Positive kernels for the spin-1 chain with Ising couplings 4/(r + 1)² and a transverse field

Each site n ∈ ℤ has a spin Sₙ of length 1 (ħ = 1), and

H = Σₙ Σᵣ J(r) SˣₙSˣₙ₊ᵣ + Σₙ [−Sᶻₙ],

with J(r) = 4/(r + 1)² for every r ≥ 1. Bound the ground-state energy per site, e, with no cut-off on the range.

Bounds are rounded outwards (lower ones down, upper ones up), and each term of a lower bound is rounded down. Gaps and percentages come from the printed numbers.

For a block of ℓ adjacent spins with total spin T, let Q(ℓ) = (Tˣ)² ≥ 0. Summed over positions, it holds each pair at distance r < ℓ with weight 2(ℓ − r), and each (Sˣₙ)² with weight ℓ. Since J = 1, 4/9, 1/4, 4/25, 1/9, 4/49, … is convex, the numbers a(ℓ) = [J(ℓ − 1) − 2J(ℓ) + J(ℓ + 1)]/2 are positive: a(4) = 37/1800, a(5) ≈ 0.00971, a(6) ≈ 0.00517, a(7) ≈ 0.00301, …. Per site, the sum of a(ℓ)Q(ℓ) over ℓ ≥ 4 is ½G(0) (Sˣₙ)² + Σᵣ G(r) SˣₙSˣₙ₊ᵣ, where G equals J for r ≥ 3 and continues inwards along a straight line, G(2) = 17/50, G(1) = 43/100 and G(0) = 13/25. G is called a positive kernel because this operator is nonnegative.

Taking that operator out of H leaves J − G = 57/100 at r = 1 and 47/450 at r = 2, the short-range terms, and the self-energy −(13/50) (Sˣₙ)². This is the sum of the translates of

K = (57/200) (Sˣ₁Sˣ₂ + Sˣ₂Sˣ₃) + (47/450) Sˣ₁Sˣ₃ − (1/3) (Sᶻ₁ + Sᶻ₂ + Sᶻ₃) − (13/150) [(Sˣ₁)² + (Sˣ₂)² + (Sˣ₃)²],

and so at least K's lowest level per site. The sectors of K begin at −1.2233 for even parity of the number of steps down from all spins up and −1.105 for odd. So e ≥ −1.2233.

A matrix-product state of bond dimension 24, with blocks of over 49 spins bounded piecewise by Cauchy–Schwarz, gives e ≤ −1.116. It has ⟨Q(4)⟩ = 1.18, ⟨Q(5)⟩ = 1.41, ⟨Q(6)⟩ = 1.59, ⟨Q(7)⟩ = 1.80 and ⟨Q(12)⟩ = 2.79. Its Σ a(ℓ)⟨Q(ℓ)⟩ over 4 ≤ ℓ ≤ 49 is 0.069, which is 64% of the gap from −1.116 down to −1.2233.

Using only blocks with ℓ ≥ 6 gives G(0), …, G(4) ≈ 0.258503, 0.2290, 0.1995, 0.1701, 0.1406, so J − G ≈ 0.7710, 0.2449, 0.0799, 0.0194. Sharing each remaining term unevenly among its copies on five spins gives

K = 0.15 Sˣ₁Sˣ₂ + 0.245 Sˣ₂Sˣ₃ + 0.236 Sˣ₃Sˣ₄ + 0.14 Sˣ₄Sˣ₅ + 0.08 Sˣ₁Sˣ₃ + 0.0899 Sˣ₂Sˣ₄ + 0.075 Sˣ₃Sˣ₅ + 0.04 Sˣ₁Sˣ₄ + 0.0399 Sˣ₂Sˣ₅ + 0.0194 Sˣ₁Sˣ₅ − 0.385 Sᶻ₂ − 0.25 Sᶻ₃ − 0.365 Sᶻ₄ + 0.03 (Sˣ₁)² − 0.09 (Sˣ₂)² − 0.0143 (Sˣ₃)² − 0.08 (Sˣ₄)² + 0.025 (Sˣ₅)².

The sectors of K begin at −1.15574 for even parity and −1.15574 for odd. So e ≥ −1.1558 − 0.0002 (rounding of the couplings) = −1.156.

Below, couplings that fit in a cluster are bounded by minimizing over density matrices with equal left and right marginals. The longer ones are each set to their least value, −J(r), or absorbed in a kernel that equals J at those distances. It is the straight line, or an optimized one that may hold any squares of weighted sums of 25 adjacent spins. A gap is the distance to −1.116 as a fraction of |e| ≈ 1.116.

spins | ΣJ beyond the cluster | bond by bond | gap | straight line | gap | optimized | gap | its time
3 | 1.1 | −2.315 | 107% | −1.199 | 7.4% | −1.183 | 6.0% | 0.06 s
4 | 0.89 | −2.058 | 84% | −1.174 | 5.2% | −1.163 | 4.2% | 0.1 s
5 | 0.73 | −1.875 | 68% | −1.155 | 3.5% | −1.146 | 2.7% | 2 s

Altogether −1.146 ≤ e ≤ −1.116. The lower bound comes from the table's optimized entry for five spins, by a separate certificate that is not printed. On five spins the optimized kernel leaves a gap of 0.030, 25 times smaller than the 0.759 from bounding far bonds one by one. The kernels there, and the uncertified means of SˣₙSˣₙ₊ᵣ, are:

r | J | straight-line G | optimized G | mean with the optimized G | in the trial state
0 | – | 0.26 | 0.20 | – | –
1 | 1.0 | 0.23 | 0.18 | −0.241 | −0.282
2 | 0.44 | 0.20 | 0.16 | 0.044 | 0.108
3 | 0.25 | 0.17 | 0.14 | 0.044 | −0.064
4 | 0.16 | 0.14 | 0.13 | −0.241 | 0.031